Effective mass along ∇y from the ground state's density, in a rectangular lattice with plane group p2mm

In the infinite continuum, H = −∇² + (∇²√ρ)/√ρ has ground state √ρ, where

ρ = 1 + 0.35 C₁ − 0.5 C₂
C₁ = cos y
C₂ = cos x cos 2y

The coordinates are the phases of the reciprocal basis vectors, in which ∇² = ∂x² + 0.75∂y². For small k along ∇y the lowest band is φ|k|². Bound φ = m/m*, which is also a mean-field condensate's superfluid fraction at this density.

Bounds are rounded outwards (lower ones down, upper ones up). Percentages come from the printed numbers.

For periodic u, the state √ρ exp(iκ(y + u)) has energy κ²J, where J = ⟨ρ|∇(y + u)|²⟩ is a mean over the cell. The best u is exact to order κ², so φ = min J/0.75. Term by term, 0.15 ≤ ρ ≤ 1.85, so φ ≥ 0.15. By Cauchy–Schwarz, any conserved current also gives a lower bound. A uniform one gives φ ≥ 1/⟨1/ρ⟩ ≥ 0.83, and straight streamlines (Leggett) the mean of each line's harmonic mean, φ ≥ 0.84. At fixed y, ρ averages to 1 + 0.35 cos y, so the best u(y) gives the harmonic mean of that, φ ≤ 0.94.

Any u has a residual r = ∇·ρ∇(y + u), and correcting it would lower J by exactly ⟨r (−∇·ρ∇)⁻¹ r⟩. Replacing ρ there by its extremes puts the minimum between J − R/0.15 and J − R/1.85, where R = ⟨r (−∇²)⁻¹ r⟩. These seven waves are needed, with −∇²f = tf:

wave | t | mean square
f₁ = sin y | 0.75 | 1/2
f₂ = cos x sin 2y | 4 | 1/4
f₃ = cos x sin y | 1.75 | 1/4
f₄ = sin 2y | 3 | 1/2
f₅ = cos x sin 3y | 7.75 | 1/4
f₆ = sin 4y | 12 | 1/2
f₇ = cos 2x sin 4y | 16 | 1/4

∇y·∇C₁ = −0.75 f₁ and ∇y·∇C₂ = −1.5 f₂. So u = 0 has r = −0.2625 f₁ + 0.75 f₂ and R = 0.2625²×(1/2)/0.75 + 0.75²×(1/4)/4 ≈ 0.08109, giving 0.27 ≤ φ ≤ 0.95, which gains nothing from below. Next vary u in f₁ and f₂.

−∇·(C₁∇f₁) = (3/4) f₄
−∇·(C₂∇f₁) = (3/8) f₃ + (9/8) f₅
−∇·(C₁∇f₂) = (5/4) f₃ + (11/4) f₅
−∇·(C₂∇f₂) = (3/2) f₆ + 2 f₇

With coefficients c₁ and c₂, J = 0.75 + 0.2625 c₁ − 0.375 c₂ + 0.375 c₁² + c₂². Near its minimum, u = −0.35 f₁ + 0.19 f₂ has J ≈ 0.6689 and
r = −0.01 f₂ − 0.14875 f₃ + 0.091875 f₄ − 0.37975 f₅ + 0.1425 f₆ + 0.19 f₇.
Then R ≈ 0.0106 (its largest parts being 44% from f₅, 30% from f₃ and 13% from f₄), so 0.797 ≤ φ ≤ 0.885. The best u has the symmetry of ∇y·∇ρ, and all such waves up to a cutoff give:

symmetrized waves in u | J/0.75 ≤ | φ ≥ | φ ≤ | width/(1 − φ) | time
4 with t ≤ 4 | 0.886 | 0.823 | 0.881 | 45% | 0.8 ms
9 with t ≤ 9.75 | 0.878 | 0.853 | 0.876 | 18% | 0.7 ms
20 with t ≤ 21 | 0.8734 | 0.8682 | 0.8730 | 3.8% | 0.8 ms
44 with t ≤ 48 | 0.87227 | 0.87172 | 0.87222 | 0.39% | 9 ms
97 with t ≤ 106.75 | 0.872122 | 0.872093 | 0.872119 | 0.020% | 1 ms
215 with t ≤ 232.75 | 0.87211329 | 0.87211295 | 0.87211327 | 0.00025% | 16 ms

So 1.14664004 ≤ m*/m ≤ 1.14664047. Second order in ρ − 1 gives 1 − 0.08109/0.75, which is provably too high, by about 15% of 1 − φ. Along ∇x, φ lies in [0.982, 0.983], so that direction is lighter.

Changing the modulation gives:

ρ | second order | certified φ
1 + 0.175 C₁ − 0.25 C₂ | 0.973 | [0.972, 0.973]
1 − 0.5 C₂ | 0.953 | [0.951, 0.952]
1 + 0.35 C₁ | 0.939 | [0.936, 0.937]